The octupole polarizability of a harmonic well with a repulsive 1/r² core, in three dimensions

One particle moves in the 3D continuum with H = −½∇² + V and V = 3/(8r²) + r²/2. The positive function ψ = r^(1/2) exp(−r²/2) solves Hψ = Eψ with E = 2, and so is the ground state. For W = r³ P₃(cos θ), bound α = 2⟨Wψ|(H − E)⁻¹|Wψ⟩/⟨ψ|ψ⟩ from both sides, using only averages in ψ. Bounds are rounded outwards. Widths are taken from the printed bounds; other table entries, intermediate steps and diagnostics use unrounded values.

As an exception, percentages come from the printed numbers.

The density ψ² has ⟨r⁴⟩ = 6, ⟨r⁶⟩ = 24 and ⟨r⁸⟩ = 120. With u = rψ′/ψ, ⟨u²r⁴⟩ = 195/2, ⟨u²r⁶⟩ = 606 and ⟨u²r⁸⟩ = 4350, and by parts ⟨2urᵏ⟩ = −(k + 3)⟨rᵏ⟩. The angular factor Y = P₃(cos θ) has mean square 1/7, and −r²∇²Y = 12Y.

For a trial response Fψ, the energy above E is ½⟨|∇F|²⟩, so Hylleraas's principle reads α ≥ ⟨4FW − |∇F|²⟩. With F = f(r)Y this is (1/7)⟨4fr³ − f′² − 12f²/r²⟩. The best multiple of r³ gives Kirkwood's α ≥ (1/7)×48²/126 = 128/49 ≈ 2.612. Adding r⁵ gives the matrix [126, 648; 648, 4440] and source v = (48, 240), so f = 400r³/969 − 2r⁵/323 and α ≥ (1/7)×(5920/323) = 5920/2261 ≈ 2.6183.

From above, take any flow J that carries the induced charge, −∇·(ψ²J) = 2ψ²W. Then ⟨4FW − |∇F|²⟩ = ⟨|J|² − |J − ∇F|²⟩, so α ≤ ⟨|J|²⟩ (Thomson's principle), with no need for a gap. For J = aY r̂ + br∇Y, any a(r) fixes 12b = 2r⁴ + ra′ + (2 + 2u)a, and α ≤ (1/7)⟨a² + 12b²⟩. A purely angular flow gives α ≤ (1/21)⟨r⁸⟩ = 40/7 ≈ 5.715. For a = cr², the bound is (1/84)[480 − 2×240c + Bc²], with B = 4×(195/2) − 28×6 = 222. At c = 40/37 it is α ≤ 680/259 ≈ 2.626. Two terms have B = [222, 1128; 1128, 7320] and the source 5v, so a = 2800r²/2449 − 30r⁴/2449 and α ≤ 44960/17143 ≈ 2.6227.

With n terms on each side (powers 3, 5, 7, 9, … in f, and one lower in a):
n | ms | α ≥ | α ≤ | width/α
1 | 0.8 | 2.612 | 2.626 | 0.53%
2 | 2 | 2.6183 | 2.6227 | 0.17%
3 | 3 | 2.6199 | 2.6219 | 0.076%
4 | 6 | 2.62057 | 2.62153 | 0.037%
6 | 16 | 2.62098 | 2.62132 | 0.013%
8 | 30 | 2.62110 | 2.62125 | 0.0057%
12 | 74 | 2.621172 | 2.621215 | 0.0016%

Before rounding, the width is exactly ⟨|J − ∇F|²⟩. The flow accounts for 34% of it at n = 1 and 34% at n = 2. Kirkwood's value, 128/49, is 0.34% too low. Read backwards with the last row, Unsöld's α ≤ 2⟨W²⟩/Δ limits the gap Δ from E to this channel's spectrum to at most 2.617.